Pairing of 8 active electrons in Hückel levels of a truncated icosahedron: quasi-spin bounds

Above a frozen core, the model keeps six levels (g_u, g_g+h_g, h_u, t_1u, t_1g, h_g) at ε = 0, 0.56, 0.94, 1.7, 1.94, 2.86 (in model units), with room for 4, 9, 5, 3, 3, 5 time-reversed pairs. Of the 8 electrons, one in g_g+h_g and one in h_u stay unpaired (seniority 2), and their fixed energy 1.5 is left out. With p_j pairs in level j, and S₊ = Σ S_j₊ creating a pair in any state,
H = 1.12 p₂ + 1.88 p₃ + 3.4 p₄ + 3.88 p₅ + 5.72 p₆ − G S₊S₋, G = 0.1.
Bound the lowest energy E in this sector.

Bounds are rounded outwards (lower ones down, upper ones up), and the terms that go into them to the safe side. Gaps come from the printed numbers, unless stated otherwise.

Blocking leaves Ω = 4, 8, 4, 3, 3, 5 places for 3 pairs. The levels are quasi-spins 2, 4, 2, 3/2, 3/2, 5/2, with S_j₊S_j₋ = p_j(Ω_j − p_j + 1). The Fermi sea p = (3, 0, 0, 0, 0, 0) gives E ≤ 0 − 0.1·(3·2) = −0.6. The total quasi-spin is ≤ 27/2, so its Casimir gives S₊S₋ ≤ 3·25 = 75 and E ≥ 0 − 0.1·75 = −7.5. The state φ that attains 75 fills each level to 1/9, and has energy (1/9)·66.92 − 7.5 ≤ −0.064.

Schur complement. The state φ draws 3 of 27 places without replacement, so its energy variance is (3·24/26)·[267.608/27 − (66.92/27)²] ≤ 10.4355. Orthogonal to φ the quasi-spin is ≤ 25/2, so S₊S₋ ≤ 2·24 and H ≥ 0 − 0.1·48 = −4.8. With φ's energy rounded down, the lower root of (−0.0645 − E)(−4.8 − E) = 10.4355 gives E ≥ −6.438.

Two-level pieces. Write H as a sum of five pieces, each with one step of the spectrum and a share of G, so that E is at least the sum of their minima. With q pairs above level k, a piece is tridiagonal in q, for two quasi-spins that Perron–Frobenius makes maximal.
k | piece | quasi-spins | q | lowest ≥
1 | 1.12 q − 0.045 S₊S₋ | 2, 23/2 | 0 to 3 | −1.1176
2 | 0.76 q − 0.022 S₊S₋ | 6, 15/2 | 0 to 3 | −0.9652
3 | 1.52 q − 0.028 S₊S₋ | 8, 11/2 | 0 to 3 | −1.3982
4 | 0.48 q − 0.004 S₊S₋ | 19/2, 4 | 0 to 3 | −0.2168
5 | 1.84 q − 0.001 S₊S₋ | 11, 5/2 | 0 to 3 | −0.0602
Piece 1 has diagonal (−0.27, −0.185, 0.08, 0.525) and off-diagonal −0.045·(√138, √264, √252). Shifted by 1.1176, its pivots are 0.848, 0.603, 0.311, 0.0012 > 0.
Piece 2 has diagonal (−0.66, −0.054, 0.64, 1.422) and off-diagonal −0.022·(√450, √616, √468). Shifted by 0.9652, its pivots are 0.305, 0.198, 0.0961, 0.031 > 0.
Piece 3 has diagonal (−1.176, 0.372, 2.032, 3.804) and off-diagonal −0.028·(√462, √600, √432). Shifted by 1.3982, its pivots are 0.222, 0.140, 0.0726, 0.54 > 0.
Summing all five, E ≥ −3.758.

Cauchy–Schwarz. With weights w = 0.274, 0.357, 0.153, 0.073, 0.065, 0.078 of sum 1, S₊S₋ ≤ Σ S_j₊S_j₋/w_j, so H ≥ Σ f_j(p_j) with convex f_j:
f₁ = −(0.1/0.274) p(5 − p), increments −1.460, −0.730, 0, 0.730
f₂ = 1.12 p − (0.1/0.357) p(9 − p), increments −1.121, −0.561, −0.0004, 0.560, 1.120, 1.680, 2.240, 2.801
f₃ = 1.88 p − (0.1/0.153) p(5 − p), increments −0.734, 0.573, 1.880, 3.187
f₄ = 3.4 p − (0.1/0.073) p(4 − p), increments −0.710, 2.030, 4.770
f₅ = 3.88 p − (0.1/0.065) p(4 − p), increments −0.735, 2.342, 5.418
f₆ = 5.72 p − (0.1/0.078) p(6 − p), increments −0.690, 1.874, 4.438, 7.002, 9.566
The 3 smallest increments end at −0.735 (next: −0.734) and give p = (1, 1, 0, 0, 1, 0), so E ≥ −1.4599 − 1.1209 + 0 + 0 − 0.7354 + 0 ≥ −3.317.

Barta. No off-diagonal element of H is positive, so E is at least the least local energy Hψ/ψ of any ψ > 0. With the amplitude Π x_j^p_j on each placement of the 3 pairs, Hψ/ψ = Σ 2ε_j p_j − G[3 + (Σ p_j/x_j)(Σ (Ω_j − p_j) x_j)]. For x = 1, 0.5191, 0.3914, 0.2623, 0.2376, 0.1745, the five lowest of the 56 fillings p and the highest are
(0, 0, 0, 3, 0, 0): 10.2 − 0.1·(3 + 11.4373·11.3037) ≥ −3.029
(0, 3, 0, 0, 0, 0): 3.36 − 0.1·(3 + 5.7793·10.5333) ≥ −3.028
(0, 0, 3, 0, 0, 0): 5.64 − 0.1·(3 + 7.6648·10.9164) ≥ −3.028
(3, 0, 0, 0, 0, 0): 0 − 0.1·(3 + 3·9.0906) ≥ −3.028
(0, 0, 0, 0, 0, 3): 17.16 − 0.1·(3 + 17.192·11.5671) ≥ −3.027
(1, 0, 0, 0, 0, 2): 11.44 − 0.1·(3 + 12.4614·10.7416) ≥ −2.246
So E ≥ −3.029.

The projected BCS state (S₁₊ + 0.53 S₂₊ + 0.39 S₃₊ + 0.25 S₄₊ + 0.23 S₅₊ + 0.16 S₆₊)³|blocked⟩/3! has a squared norm of about 49.6, the t³ coefficient of (1 + t)⁴ (1 + 0.2809 t)⁸ (1 + 0.1521 t)⁴ (1 + 0.0625 t)³ (1 + 0.0529 t)³ (1 + 0.0256 t)⁵. It has ⟨p⟩ ≈ 1.46, 1.02, 0.287, 0.0908, 0.0771, 0.0627 and, from unrounded values, Σ 2ε_j⟨p_j⟩ ≤ 2.64689 and ⟨S₊S₋⟩ ≥ 55.1241, so E ≤ 2.64689 − 0.1·55.1241 ≤ −2.8655. Barta's least and greatest local energies Hψ/ψ for a converged ψ > 0 (56 components, 10 ms) give −2.8675 ≤ E ≤ −2.8674, with ⟨p⟩ ≈ 1.47, 1.01, 0.285, 0.0921, 0.0747, 0.0650. That upper bound is a gain of 2.2674 on the sea, of which this projected state misses 0.084%.

The column G = 0.1 gives the gap from each lower bound above to −2.8674, as a share of that gain. The other two use their own gains, and retuned, unrounded bounds.
method | G = 0.025 | G = 0.1 | G = 0.4 | time
Casimir | 2668% | 204% | 31% | <1 ms
Schur | 3664% | 157% | 5.1% | <1 ms
two-level pieces | 145% | 39% | 2.4% | 0.1 s
Cauchy–Schwarz | 0.72% | 20% | 12% | 40 ms
Barta | 78% | 7.1% | 0.29% | 30 ms